Density-matrix bounds for oxaziridine (CH₃NO) as the C–O bond stretches, (6e, 6o)

The model geometry is C1, with these bond lengths in Å: C–N 1.41; C–O 1.38; N–O 1.42; C–H1 1.09; C–H2 1.09; N–H3 1.02. Angles: H1–C–N 120°, H2–C–N 116°, H3–N–C 113°. Dihedrals: O–C–N–H3 98°, H1–C–N–O −106°, H2–C–N–O 107°. From there C–O is set to r = 1.3, 1.38, 1.5, 1.7, 1.8, 2 and 2.1 Å, with the other exactly given coordinates fixed. At each point H is the Coulomb Hamiltonian of 6 electrons in the 6 natural orbitals of a singlet CASSCF/cc-pVDZ solution, with 9 inner orbitals kept full. This finite model is defined by its integrals in double precision, and its lower bounds say nothing about the continuum.

Orbitals at 1.38 Å (main atomic weights):
1: σ(C–H2); H2 1s 42%, C 2p 39%
2: σ(C–O); O 2p 60%, C 2p 33%
3: σ(N–O); O 2p 57%, N 2p 40%
4: σ*(N–O); N 2p 46%, O 2p 37%
5: σ*(C–O); C 2p 38%, O 2p 28%
6: σ*(C–H2); H2 1s 52%, C 2p 30%

E(r) is H's lowest singlet eigenvalue, in millihartree (mEh) from −168.824 hartree. The correlation energy will mean its depth below the restricted Hartree–Fock solution of H that is reached from Φ, the closed-shell determinant of these orbitals with most weight in that state. How do the lower bounds hold up along this path, and do MP2 or coupled cluster fall below them?

Energy bounds are rounded outwards (lower ones down, upper ones up), and MP2, CCSD and CCSD(T) energies towards E. The bounds' gaps, and the percentages that follow, come from the printed numbers.

⟨H⟩ is linear in the one- and two-electron density matrices (the moments), so its minimum under conditions that every state obeys is a lower bound, here certified in interval arithmetic. The minimizing moments are called the optimum. With annihilators a, occupations n = a†a and their total N, ⟨B†B⟩ ≥ 0 for any linear combination B of monomials aa (D), a†a† (Q) or a†a (G). For aaa (T1) or a†aa (T2), the three-electron terms cancel in ⟨B†B + BB†⟩ ≥ 0. The moments are spin-invariant, and obey the sum rules ⟨X(N − 6)⟩ = ⟨XS_z⟩ = 0 for X = 1 or a†a.

Full CI gives the trial state Ψ, which is numerically exact, so the gaps below are the lower bounds' own slack.
r | natural occupations | weight of Φ | correlation energy | E ≤
1.3 Å | 1.98 1.98 1.95 0.05 0.02 0.02 | 0.96 | 81.7 | −77.062
1.38 Å | 1.98 1.97 1.95 0.05 0.03 0.02 | 0.95 | 86.3 | −85.934
1.5 Å | 1.98 1.96 1.95 0.05 0.04 0.02 | 0.95 | 93.6 | −83.013
1.7 Å | 1.98 1.95 1.91 0.09 0.05 0.02 | 0.92 | 108 | −59.137
1.8 Å | 1.98 1.95 1.87 0.13 0.05 0.02 | 0.91 | 116 | −44.313
2 Å | 1.98 1.96 1.74 0.26 0.04 0.02 | 0.84 | 137 | −14.954
2.1 Å | 1.98 1.96 1.63 0.37 0.04 0.02 | 0.79 | 151 | −1.630

Lower bounds, with each gap as a share of the correlation energy:
r | DQ | DQG | DQG+T1 | DQG+T1+T2
1.3 Å | −235.1 (193%) | −80.70 (4.5%) | −77.913 (1.0%) | −77.204 (0.17%)
1.38 Å | −259.4 (201%) | −89.88 (4.6%) | −86.964 (1.2%) | −86.136 (0.23%)
1.5 Å | −278.7 (209%) | −87.54 (4.8%) | −84.338 (1.4%) | −83.317 (0.32%)
1.7 Å | −288 (212%) | −64.94 (5.4%) | −60.877 (1.6%) | −59.552 (0.38%)
1.8 Å | −291 (213%) | −50.77 (5.6%) | −46.126 (1.6%) | −44.713 (0.34%)
2 Å | −339 (237%) | −21.88 (5.1%) | −16.490 (1.1%) | −15.239 (0.21%)
2.1 Å | −374 (247%) | −8.07 (4.3%) | −2.859 (0.81%) | −1.842 (0.14%)
mean seconds | 0.07 | 0.1 | 0.3 | 1.4

Next is the DQG optimum, uncertified. An eigenvalue is the least value of a condition's mean square over B with coefficients of norm 1 (– if above −10⁻⁵).
r | DQG gap | largest difference from Ψ's occupations | T1 eigenvalue | T2 eigenvalue | gap closed by T1
1.3 Å | 3.638 | 0.0025 | −0.0034 | −0.0053 | 77%
1.38 Å | 3.946 | 0.0030 | −0.0040 | −0.0064 | 74%
1.5 Å | 4.527 | 0.0044 | −0.0052 | −0.0081 | 71%
1.7 Å | 5.803 | 0.0068 | −0.0073 | −0.011 | 70%
1.8 Å | 6.457 | 0.0067 | −0.0085 | −0.012 | 72%
2 Å | 6.926 | 0.0059 | −0.0090 | −0.013 | 78%
2.1 Å | 6.44 | 0.012 | −0.0088 | −0.014 | 81%

At 1.38 Å, Ψ has the leading weights |222000⟩ 0.954, |220200⟩ 0.018, |202020⟩ 0.0083 (digits are occupations of that point's natural orbitals, in order). The DQG optimum violates T2, for example on orbitals 2 [σ(C–O)], 3 [σ(N–O)], 4 [σ*(N–O)] and 5 [σ*(C–O)]. Take B₁ = a†₃↓a₃↑a₂↑ and B₂ = a†₅↓a₄↑a₃↑ (braces are anticommutators).
rounded mean of | Ψ | DQG
{B₁†, B₁} = n₂↑n₃↑(1−n₃↓) + (1−n₂↑)(1−n₃↑)n₃↓ = n₃↓ + n₂↑n₃↑ − n₂↑n₃↓ − n₃↑n₃↓ | 0.0023 | 0.0024
{B₂†, B₂} = n₃↑n₄↑(1−n₅↓) + (1−n₃↑)(1−n₄↑)n₅↓ | 0.0005 | −0.0005
{B₁†, B₂} = −[n₃↑ + (1−n₃↑)]a†₂↑a†₅↓a₄↑a₃↓ = −a†₂↑a†₅↓a₄↑a₃↓ | −0.0008 | −0.0029
The last column's −0.0005 for B₂ is already impossible, and the cross term makes it worse. For B = B₁ + B₂, ⟨B†B + BB†⟩ = 0.0024 − 0.0005 − 2×0.0029 = −0.0039, against 0.0012 in Ψ. Alone, this 2×2 block gives E ≥ −89.69, closing 4.8% of the gap.

That optimum also violates T1, for example on orbitals 2 [σ(C–O)], 3 [σ(N–O)], 4 [σ*(N–O)] and 5 [σ*(C–O)]. Take B₁ = a₅↑a₄↑a₂↓ and B₂ = a₄↓a₄↑a₃↑.
rounded mean of | Ψ | DQG
{B₁†, B₁} = n₂↓n₄↑n₅↑ + (1−n₂↓)(1−n₄↑)(1−n₅↑) = 1 − n₂↓ − n₄↑ − n₅↑ + n₂↓n₄↑ + n₂↓n₅↑ + n₄↑n₅↑ | 0.0030 | 0.0024
{B₂†, B₂} = n₃↑n₄↑n₄↓ + (1−n₃↑)(1−n₄↑)(1−n₄↓) | 0.0005 | 0.0001
{B₁†, B₂} = [n₄↑ + (1−n₄↑)]a†₂↓a†₅↑a₄↓a₃↑ = a†₂↓a†₅↑a₄↓a₃↑ | 0.0008 | 0.0029
In the last column the cross term's size exceeds the Cauchy–Schwarz limit √(0.0024×0.0001) = 0.0005. For B = B₁ − B₂, ⟨B†B + BB†⟩ = 0.0024 + 0.0001 − 2×0.0029 = −0.0033, against 0.0019 in Ψ. Alone, this 2×2 block gives E ≥ −89.77, closing 2.8% of the gap.

At 2 Å, where the DQG gap is largest in mEh, Ψ has the leading weights |222000⟩ 0.844, |220200⟩ 0.120, |202020⟩ 0.015. The DQG optimum violates T1, for example on orbitals 1 [σ(C–H2)], 4 [σ*(C–O)] and 6 [σ*(C–H2)]. For B = a₆↑a₄↑a₁↓, {B†, B} = n₁↓n₄↑n₆↑ + (1−n₁↓)(1−n₄↑)(1−n₆↑) = 1 − n₁↓ − n₄↑ − n₆↑ + n₁↓n₄↑ + n₁↓n₆↑ + n₄↑n₆↑ has the rounded mean 0.000 in Ψ, but −0.004 in that optimum. Alone, this inequality gives E ≥ −21.43, closing 6.5% of the gap.

That optimum also violates T2, for example on orbitals 2 [σ(N–O)], 4 [σ*(C–O)] and 5 [σ*(N–O)]. For B = a†₄↓a₅↑a₂↑, {B†, B} = n₂↑(1−n₄↓)n₅↑ + (1−n₂↑)n₄↓(1−n₅↑) = n₄↓ − n₂↑n₄↓ + n₂↑n₅↑ − n₄↓n₅↑ has the rounded mean 0.000 in Ψ, but −0.004 in that optimum. Alone, this inequality gives E ≥ −21.45, closing 6.2% of the gap.

At 2.1 Å, Ψ has the leading weights |222000⟩ 0.789, |220200⟩ 0.177, |202020⟩ 0.014. The DQG optimum violates T2, for example on orbitals 2 [σ(N–O)], 4 [σ*(C–O)] and 5 [σ*(N–O)]. For B = a†₄↓a₅↑a₂↑, {B†, B} = n₂↑(1−n₄↓)n₅↑ + (1−n₂↑)n₄↓(1−n₅↑) = n₄↓ − n₂↑n₄↓ + n₂↑n₅↑ − n₄↓n₅↑ has the rounded mean 0.000 in Ψ, but −0.004 in that optimum. Alone, this inequality, the better of two tried, gives E ≥ −7.68, closing 6.1% of the gap.

MP2, CCSD (iterated from the CISD amplitudes) and CCSD(T) are floating-point values for the same H, on the restricted Hartree–Fock solution that Φ relaxes to.
r | HOMO–LUMO gap (hartree) | MP2 | CCSD | CCSD(T)
1.3 Å | 1.05 | −57.1 | −76.84 | −76.909
1.38 Å | 1.05 | −65.3 | −85.63 | −85.72
1.5 Å | 1.00 | −61.1 | −82.54 | −82.68
1.7 Å | 0.75 | −33.3 | −58.17 | −58.52
1.8 Å | 0.65 | −14.9 | −42.98 | −43.56
2 Å | 0.48 | 27.3 | −12.7 | −14.24
2.1 Å | 0.42 | 52.2 | 1.1 | −1.555
All the values shown lie above the upper bounds, and so above E.

One point's lower bound and another's upper bound enclose E(2.1 Å) − E(1.38 Å), which the trial energies put at 84.304.
conditions | at least | at most | width over that
DQG | −8.07 − (−85.934) = 77.864 | −1.630 − (−89.88) = 88.25 | 12%
DQG+T1 | −2.859 − (−85.934) = 83.075 | −1.630 − (−86.964) = 85.334 | 2.7%
DQG+T1+T2 | −1.842 − (−85.934) = 84.092 | −1.630 − (−86.136) = 84.506 | 0.49%
DQG+T1 proves that 1.38 Å is the lowest of these points in this orbital space, whereas DQG cannot rule out 1.5 Å.